Sturmian bounds for He₃H₅¹⁰⁺ as a piece of the face-centred cubic lattice

Nuclei 1–8, of charges 2, 1, 1, 1, 1, 1, 2, 2, are fixed at (0,0,0), (1,1,0), (1,1,2), (1,2,1), (2,1,1), (2,2,2), (2,3,1) and (3,2,1), in units of 0.8/√2. An electron in ℝ³, at distances r₁, …, r₈ from them, has H = −½Δ − 2/r₁ − 1/r₂ − … − 1/r₆ − 2/r₇ − 2/r₈ in atomic units. We enclose its ground energy E.

Bounds are rounded outwards (lower ones down, upper ones up), and the ratios Mv/v up for E's lower bound and down for its upper one. Gaps and percentages of −E come from the printed bounds.

The point group Cs makes the sites within {4,5} and {7,8} equivalent. The table gives the distances Rᵢⱼ, the potential of the other charges Zⱼ, and ⟨H⟩ (rounded up) in each nucleus's own 1s orbital. Distances, overlaps and matrices are shown rounded, but used unrounded.
site | to 1 | to 2 | to 3 | to 4 | to 5 | to 6 | to 7 | to 8 | Σ Zⱼ/Rᵢⱼ | 1s energy
1 | 0 | 0.8 | 1.39 | 1.39 | 1.39 | 1.96 | 2.12 | 2.12 | 5.82 | −7.64
2 | 0.8 | 0 | 1.13 | 0.8 | 0.8 | 1.39 | 1.39 | 1.39 | 9.49 | −7.44
3 | 1.39 | 1.13 | 0 | 0.8 | 0.8 | 0.8 | 1.39 | 1.39 | 8.96 | −7.25
4 | 1.39 | 0.8 | 0.8 | 0 | 0.8 | 0.8 | 0.8 | 1.13 | 10.7 | −7.87
6 | 1.96 | 1.39 | 0.8 | 0.8 | 0.8 | 0 | 0.8 | 0.8 | 10.5 | −7.64
7 | 2.12 | 1.39 | 1.39 | 0.8 | 1.13 | 0.8 | 0 | 0.8 | 8.27 | −9.68
Site 7 gives E ≤ −9.68, and merging all 11 units of charge gives E ≥ −60.5.

In the inner product of −½Δ + k²/2, k/rᵢ = Σₙ Pᵢₙ/n, where Pᵢₙ projects on the n² Sturmians of shell n about site i (hydrogen orbitals, all with exponent k). So H ≥ −k²/2 exactly when K = Σ ZᵢPᵢₙ/n is at most k (Birman–Schwinger). Past shell N, replacing 1/n by 1/(N+1) raises K and gives a lower bound on E, while replacing it by 0 gives an upper bound. As Σₙ Pᵢₙ = 1, either leaves a finite matrix.

For N = 1, K ≤ 5.5 + ½Σ ZᵢPᵢ₁, and that sum's nonzero eigenvalues are those of Mᵢⱼ = S(Rᵢⱼ)Zⱼ, with the overlap S(R) = (1+kR)e^(−kR). For a positive v, the top one lies between the least and greatest (Mv)ᵢ/vᵢ (Collatz–Wielandt). At k = 6.6, S(0.8) = 0.032, S(1.13) = 0.0048, S(1.39) = 0.0011 and the rest are under 0.0005. Here are M, with its columns summed over equivalent sites, and a v:
M | 1 | 2 | 3 | 4,5 | 6 | 7,8 | v | Mv/v
1 | 2 | 0.032 | 0.001 | 0.002 | <0.001 | <0.001 | 1 | 2.036
2 | 0.064 | 1 | 0.005 | 0.064 | 0.001 | 0.004 | 1 | 1.139
3 | 0.002 | 0.005 | 1 | 0.064 | 0.032 | 0.004 | 1 | 1.108
4 | 0.002 | 0.032 | 0.032 | 1.032 | 0.032 | 0.074 | 1 | 1.204
6 | <0.001 | 0.001 | 0.032 | 0.064 | 1 | 0.128 | 1 | 1.226
7 | <0.001 | 0.001 | 0.001 | 0.037 | 0.032 | 2.064 | 1 | 2.135
So K ≤ 5.5 + 2.135/2 ≤ 6.6, and E ≥ −21.78.
For the upper bound, K ≥ Σ ZᵢPᵢ₁. At k = 3.1, S(0.8) = 0.291, S(1.13) = 0.135, S(1.39) = 0.072, S(1.96) = 0.016 and S(2.12) = 0.011. Here are M, with its columns summed over equivalent sites, and a v:
M | 1 | 2 | 3 | 4,5 | 6 | 7,8 | v | Mv/v
1 | 2 | 0.291 | 0.072 | 0.144 | 0.016 | 0.043 | 0 | –
2 | 0.583 | 1 | 0.135 | 0.583 | 0.072 | 0.289 | 1 | 3.311
3 | 0.144 | 0.135 | 1 | 0.583 | 0.291 | 0.289 | 1 | 3.749
4 | 0.144 | 0.291 | 0.291 | 1.291 | 0.291 | 0.853 | 2 | 3.153
6 | 0.033 | 0.072 | 0.291 | 0.583 | 1 | 1.166 | 2 | 3.513
7 | 0.021 | 0.072 | 0.072 | 0.427 | 0.291 | 2.583 | 3 | 3.109
So K reaches 3.109 ≥ 3.1, and E ≤ −4.805.

More shells, with k tuned, give these bounds in interval arithmetic. Only functions invariant under Cs are needed, as the ground state is positive.
N | functions | tail 11/(N+1) | lower | upper | gap/(−E) | time
1 | 6 | 11/2 | −21.4 | −4.9 | 143% | 20 ms
2 | 26 | 11/3 | −13.9 | −7.9 | 52% | 20 ms
3 | 68 | 11/4 | −12.3 | −9.9 | 21% | 20 ms
4 | 140 | 11/5 | −11.9 | −10.8 | 9.5% | 30 ms
6 | 406 | 11/7 | −11.64 | −11.42 | 1.9% | 0.1 s
8 | 888 | 11/9 | −11.606 | −11.545 | 0.53% | 0.7 s
10 | 1650 | 1 | −11.597 | −11.568 | 0.25% | 3.2 s
From N = 6 to 10 the gap falls like N^−4.0. The upper bound passes site 7's −9.68 by N = 3. An uncertified Ritz calculation in 407 Gaussians gives −11.586.

A cut only misprices the weight beyond it. Here, uncertified, are the N = 10 trial state's weights ⟨Pᵢₙ⟩ in percent, the Gaussians' ⟨1/rᵢ⟩ = −∂E/∂Zᵢ, and the same derivative of the N = 2 lower bound.
site | n=1 | 2 | 3 | 4 | 5 | 6 | 7 | n>7 | ⟨1/rᵢ⟩ | at N=2
1 | 0.3 | 1.6 | 6.9 | 18.4 | 28.4 | 24.3 | 11.2 | 8.9 | 0.600 | 1.42
2 | 4.2 | 16.1 | 32.4 | 30.6 | 11.6 | 2.2 | 1.1 | 1.8 | 0.997 | 1.45
3 | 4.9 | 20.4 | 36.1 | 26.2 | 7.8 | 1.9 | 0.9 | 1.8 | 1.06 | 1.47
4 | 18.5 | 39.6 | 31.2 | 7.8 | 1.2 | 0.5 | 0.3 | 0.9 | 1.51 | 1.66
6 | 19.8 | 44.0 | 30.4 | 3.7 | 0.9 | 0.4 | 0.2 | 0.6 | 1.58 | 1.84
7 | 23.6 | 36.1 | 29.5 | 8.6 | 1.2 | 0.4 | 0.1 | 0.5 | 1.62 | 2.87
So ⟨−½Δ⟩ ≈ −11.59 + 2×0.600 + 0.997 + 1.06 + 2×1.51 + 1.58 + 4×1.62 ≈ 2.7. Cutting only some sites from 8 shells to 2 drops the lower bound from −11.61 to −12.54 for {1} (8.0% of −E), −11.79 for {2} (1.6%), −11.79 for {7,8} (1.6%), −11.76 for {3} (1.3%), −11.70 for {4,5} (0.78%) and −11.64 for {6} (0.26%).

Multiplying every length by t, at N = 8, with the nuclear repulsion U ≥ 47.54/t:
t | E | gap/(−E) | E + U at least
0.25 | [−29.225, −29.205] | 0.068% | 160
0.5 | [−19.105, −19.076] | 0.15% | 75.9
0.75 | [−14.375, −14.334] | 0.29% | 49.0
1 | [−11.606, −11.545] | 0.53% | 35.9
1.25 | [−9.782, −9.696] | 0.89% | 28.2
1.5 | [−8.50, −8.36] | 1.7% | 23.1
2 | [−6.83, −6.54] | 4.4% | 16.9
E rises with t (Lieb–Simon), so each row's lower bound holds out to the next, starting from −60.5 at t = 0. That keeps E + U above He⁺'s −2 for all t ≤ 2.